The best order of 8 unequal ions on a ring

8 classical particles move on a circle of radius 1: 3 of kind A (charge q = 1), 2 of kind B (charge q = 2), 1 of kind C (charge q = 4), 1 of kind D (charge q = 6) and 1 of kind E (charge q = 9). A pair at chord distance r adds qq′/r. Find the order in the ground state, and enclose its energy E₀.

Bounds, including the cost of other orders, are rounded outwards (lower ones down, upper ones up), and the closest rival's energy down and its slack up. Percentages come from the printed bounds.

Clusters first. Each pair is best off diametrically opposite, which gives AA 3 × 0.5, AB 6 × 1, AC 3 × 2, AD 3 × 3, AE 3 × 4.5, BB 1 × 2, BC 2 × 4, BD 2 × 6, BE 2 × 9, CD 1 × 12, CE 1 × 18, DE 1 × 27. So E₀ ≥ 133. The sum of a triple's three such pair energies has the minimum (certified as below) AAA 1.732 (×1), AAB 2.859 (×6), AAC 5.032 (×3), AAD 7.158 (×3), AAE 10.305 (×3), ABB 4.569 (×3), ABC 7.859 (×6), ABD 11.073 (×6), ABE 15.824 (×6), ACD 18.665 (×3), ACE 26.573 (×3), ADE 37.140 (×3), BBC 11.437 (×1), BBD 15.816 (×1), BBE 22.265 (×1), BCD 24.912 (×2), BCE 34.671 (×2), BDE 46.755 (×2), CDE 65.133 (×1). Each pair lies in 6 triples, and dividing the total by 6 gives E₀ ≥ 147.17. The 70 clusters of 4, divided by 15, give 158.58. The 56 clusters of 5, divided by 20, give 168.59.

In a fixed cyclic order a pair's angle θ stays between 0 and 2π, and with r = 2 sin(θ/2) its energy has a second derivative of at least (1/8)qq′. Under shifts δ with Σqδ = 0, the pairs' Taylor terms ½ × (1/8)qq′(δ − δ′)² add up to (13/8)Σqδ², as Σq = 26. So trial angles with net torques G (per radian) bound their whole order by E ≥ E_trial − Σ (2/13)G²/q. Take ABCADBAE at 0, 30.4, 76.3, 115.8, 162.4, 217.2, 248.1, 304.3 degrees. For each later particle, a row gives the distance, the pair energy and the torque on that particle, each calculated from the angles.
A₁ | 0.524, 3.81404, 7.019 | 1.235, 3.2377, 2.061 | 1.694, 0.59023, 0.185 | 1.976, 3.03574, 0.235 | 1.896, 1.05511, −0.178 | 1.657, 0.60346, −0.204 | 0.934, 9.63271, −9.116
B₂ | 0.78, 10.25831, 12.113 | 1.356, 1.47458, 0.799 | 1.827, 6.56782, 1.462 | 1.996, 2.00353, −0.06 | 1.893, 1.05667, −0.18 | 1.365, 13.18418, −7.057
C₃ | 0.676, 5.91862, 8.242 | 1.365, 17.57891, 9.409 | 1.885, 4.24471, 0.754 | 1.995, 2.00513, 0.072 | 1.827, 19.70345, −4.386
A₄ | 0.791, 7.58446, 8.805 | 1.548, 1.29226, 0.529 | 1.829, 0.54668, 0.121 | 1.995, 4.51241, −0.168
D₅ | 0.92, 13.03782, 12.576 | 1.36, 4.41124, 2.378 | 1.89, 28.56435, 4.932
B₆ | 0.533, 3.75379, 6.791 | 1.378, 13.06265, 6.871
A₇ | 0.942, 9.5539, 8.946
particle | G | slack
A₁ | −0.002 | 6.2×10⁻⁷
B₂ | −0.058 | 0.00026
C₃ | 0.083 | 0.00026
A₄ | −0.061 | 0.00057
D₅ | 0.025 | 1.6×10⁻⁵
B₆ | −0.041 | 0.00013
A₇ | 0.032 | 0.00016
E₈ | 0.022 | 8.3×10⁻⁶
The rows' pair energies sum to 21.96899 + 34.54509 + 49.45082 + 13.93581 + 46.01341 + 16.81644 + 9.5539. The minimum for ABCADBAE is therefore in [192.2830, 192.2845].

trial for ABCADBAE | lower | upper | gap/E₀
equal spacing | 151 | 196 | 23%
equilibrium rounded to 5° | 191.0 | 192.5 | 0.78%
equilibrium rounded to 1° | 192.214 | 192.289 | 0.039%
equilibrium rounded to 0.1° | 192.2830 | 192.2845 | 0.00078%
Measured from the final upper bound, the cluster bounds leave 31%, 23%, 18% and 12%.

The closest rival, ABBDACAE, taken at 0, 30, 65.9, 119.8, 166.6, 206.4, 247.3, 304.6, has the torques −0.002, 0.021, 0.023, 0.019, 0.014, −0.005, −0.019, −0.051, so it can't go below its energy less its slack, 192.3285 − 0.0003 = 192.3282. Certifying all 210 orders (up to rotation and reflection) at their equilibria, in interval arithmetic, took 0.3 s. The table has the lowest 14 and the highest two.
rank | order | spacings, each to the nearest degree | E, at least
1 | ABCADBAE | 30, 46, 39, 47, 55, 31, 56, 56 | 192.28436
2 | ABBDACAE | 30, 36, 54, 47, 40, 41, 57, 55 | 192.3285
3 | ABCADABE | 30, 46, 39, 47, 46, 31, 65, 56 | 192.3392
4 | AADBCBAE | 25, 46, 55, 47, 46, 30, 56, 56 | 192.3483
5 | ABADBCAE | 30, 29, 45, 55, 47, 41, 57, 55 | 192.3501
6 | AACBDBAE | 24, 38, 46, 55, 55, 31, 56, 55 | 192.3681
7 | ABCAEABD | 29, 46, 41, 57, 56, 31, 55, 45 | 192.3692
8 | ABADACBE | 30, 29, 45, 47, 40, 48, 66, 55 | 192.3784
9 | AACADBBE | 24, 38, 39, 47, 54, 37, 65, 55 | 192.387
10 | AADACBBE | 25, 46, 47, 39, 46, 37, 65, 56 | 192.391
11 | ABDACABE | 31, 55, 47, 39, 38, 30, 65, 56 | 192.392
12 | ABBEACAD | 29, 36, 65, 57, 41, 40, 47, 45 | 192.402
13 | AADBBCAE | 25, 46, 54, 36, 46, 41, 57, 56 | 192.414
14 | ABDBACAE | 31, 55, 54, 29, 38, 41, 57, 56 | 192.417
209 | AAABBDEC | 21, 20, 26, 34, 54, 90, 78, 36 | 194.38
210 | AAABCEDB | 20, 20, 27, 45, 78, 90, 53, 27 | 194.50
The first equilibrium's energy is at most 192.28437. So 192.28436 ≤ E₀ ≤ 192.28437, and the ground state is ABCADBAE. Any inequivalent order costs at least 0.044 more, about 0.023% of E₀.